Counting the levels of the cut-off Coulomb potential

In the continuum in three dimensions, H = −½∇² + V(r) in atomic units, with V(r) = −1/(r + 20). For E = −0.006, −0.009 and −0.013, limit the number N(ℓ) of levels below E with angular momentum ℓ, and the total Σ(2ℓ + 1)N(ℓ).

Limits and their constants are rounded outwards to the digits shown (lower ones down, upper ones up), before being turned into whole counts; bounds on q may have an extra margin. The tables' limits and the percentages come from the printed numbers.

In t = ln r, N(ℓ) counts the levels of −d²/dt² − q below −λ², where λ = ℓ + ½ and q = r²(E − V)/0.5. At E = −0.006, q = 2r²/(20 + r) − 0.012r², which peaks at r ≈ 80 and vanishes at 147. As q ≤ 51.21 ≤ 7.5², only ℓ ≤ 6 can count (Hardy). Each nodal interval needs its own share of ∫q₊^p dt, where q₊ = max(q, 0) (Bargmann for p = 1, otherwise Glaser–Martin–Grosse–Thirring):
∫q₊ dt ≈ 79.456, times 1/2, gives N ≤ 39.73/λ
∫q₊² dt ≈ 2827.1, times 3/16, gives N ≤ 530.1/λ³
∫q₊⁴ dt ≈ 5195100, times 945/8192, gives N ≤ 599300/λ⁷
∫√q₊ dt ≈ 16.287, times 2/π, gives N ≤ 10.37, as V is monotonic (Calogero–Cohn)
Solvable wells in t, with y ∝ r^b, give both limits. Morse's c + A(2y − y²) has ⌈(√A − √(λ² − c))/|b| − ½⌉ levels. A negative count means none. Interval arithmetic proves:
(a) Aimed at ℓ = 0, y = (r/80)^(5/4) allows q ≥ −2.17 + 53(2y − y²), so N ≥ ⌈5.324 − 4√(λ² + 2.17)/5⌉.
(b) Aimed at ℓ = 0, y = r/80 allows q ≤ 52(2y − y²), so N ≤ ⌈6.712 − λ⌉.
The table has the three integral limits that depend on λ, which are to be rounded down, and the lettered ones, which are to be rounded up. Then come the range that all the limits prove, Calogero and Cohn's included, and the true N from a validated node count.
ℓ | p=1 | p=2 | p=4 | (a) | (b) | proved | N
0 | 79.5 | 4250 | 76800000 | 4.07 | 6.22 | 5–7 | 5
1 | 26.5 | 158 | 35100 | 3.64 | 5.22 | 4–6 | 4
2 | 15.9 | 33.93 | 982 | 3.002 | 4.22 | 4–5 | 4
3 | 11.4 | 12.4 | 93.2 | 2.28 | 3.22 | 3–4 | 3
4 | 8.83 | 5.82 | 16.1 | 1.53 | 2.22 | 2–3 | 2
5 | 7.23 | 3.19 | 3.94 | 0.76 | 1.22 | 1–2 | 1
6 | 6.12 | 1.94 | 1.23 | −0.01 | 0.22 | 0–1 | 1
The total, 100, is bracketed by 5 + 12 + 20 + 21 + 18 + 11 = 87 and 7 + 18 + 25 + 28 + 27 + 22 + 13 = 140. For ℓ ≤ 6, Bargmann alone allows 536, and all the integrals 251. Numerically, as λ rises from ½, N drops at λ ≈ 1.21, 2.70, 4.06, 5.34 and 6.56. These have Σλ ≈ 19.87 and Σλ³ ≈ 523.0, which are 50% and 99% of their Lieb–Thirring limits, 39.73 and 530.1.

At E = −0.009, q = 2r²/(20 + r) − 0.018r², which peaks at r ≈ 51 and vanishes at 91.1. As q ≤ 26.46 ≤ 5.5², only ℓ ≤ 4 can count. The integrals are about 38.919, 714.05, 350080 and 11.157, so N ≤ 19.46/λ, 133.9/λ³, 40390/λ⁷ and 7.11.
Pöschl and Teller's c + Ay/(1 + y)² has ⌈(√(A + b²/4) − 2√(λ² − c))/b − ½⌉ levels.
(a) Aimed at ℓ = 0, y = (r/51)^(5/4) allows q ≥ −1.73 + 27(2y − y²), so N ≥ ⌈3.656 − 4√(λ² + 1.73)/5⌉.
(b) Aimed at ℓ = 3, y = (r/46)³ allows q ≤ 6.63 + 88y/(1 + y)², so N ≤ ⌈8/3 − 2√(λ² − 6.63)/3⌉ for λ² > 6.63.
(c) Aimed at ℓ = 0, y = r/51 allows q ≤ 27(2y − y²), so N ≤ ⌈4.697 − λ⌉.
ℓ | p=1 | p=2 | p=4 | (a) | (b) | (c) | proved | N
0 | 38.92 | 1080 | 5170000 | 2.53 | none | 4.20 | 3–5 | 3
1 | 12.98 | 39.7 | 2370 | 2.06 | none | 3.20 | 3–4 | 3
2 | 7.79 | 8.57 | 66.2 | 1.39 | none | 2.20 | 2–3 | 2
3 | 5.56 | 3.13 | 6.28 | 0.66 | 1.09 | 1.20 | 1–2 | 1
4 | 4.33 | 1.47 | 1.09 | −0.10 | 0.21 | 0.20 | 0–1 | 1
The total, 38, is bracketed by 3 + 9 + 10 + 7 = 29 and 5 + 12 + 15 + 14 + 9 = 55.

At E = −0.013, q = 2r²/(20 + r) − 0.026r², which peaks at r ≈ 33 and vanishes at 56.9. As q ≤ 12.79 ≤ 4.5², only ℓ ≤ 3 can count. The integrals are about 17.8401, 157.63, 18019 and 7.4060, so N ≤ 8.921/λ, 29.56/λ³, 2079/λ⁷ and 4.72.
(a) Aimed at ℓ = 2, y = (r/33)^(5/4) allows q ≥ −2.22 + 15(2y − y²), so N ≥ ⌈2.598 − 4√(λ² + 2.22)/5⌉.
(b) Aimed at ℓ = 0, y = (r/33)^(3/2) allows q ≥ −0.22 + 13(2y − y²), so N ≥ ⌈1.903 − 2√(λ² + 0.22)/3⌉.
(c) Aimed at ℓ = 2, y = (r/31)³ allows q ≤ 3.47 + 38.8y/(1 + y)², so N ≤ ⌈1.636 − 2√(λ² − 3.47)/3⌉ for λ² > 3.47.
(d) Aimed at ℓ = 0, y = r/33 allows q ≤ 13(2y − y²), so N ≤ ⌈3.106 − λ⌉.
ℓ | p=1 | p=2 | p=4 | (a) | (b) | (c) | (d) | proved | N
0 | 17.9 | 237 | 267000 | 1.34 | 1.44 | none | 2.61 | 2–3 | 2
1 | 5.95 | 8.76 | 122 | 0.90 | 0.85 | none | 1.61 | 1–2 | 1
2 | 3.57 | 1.90 | 3.41 | 0.26 | 0.20 | 0.53 | 0.61 | 1 | 1
3 | 2.55 | 0.69 | 0.33 | −0.45 | −0.46 | −0.33 | −0.39 | 0 | 0
The total, 10, is bracketed by 2 + 3 + 5 = 10 and 3 + 6 + 5 = 14.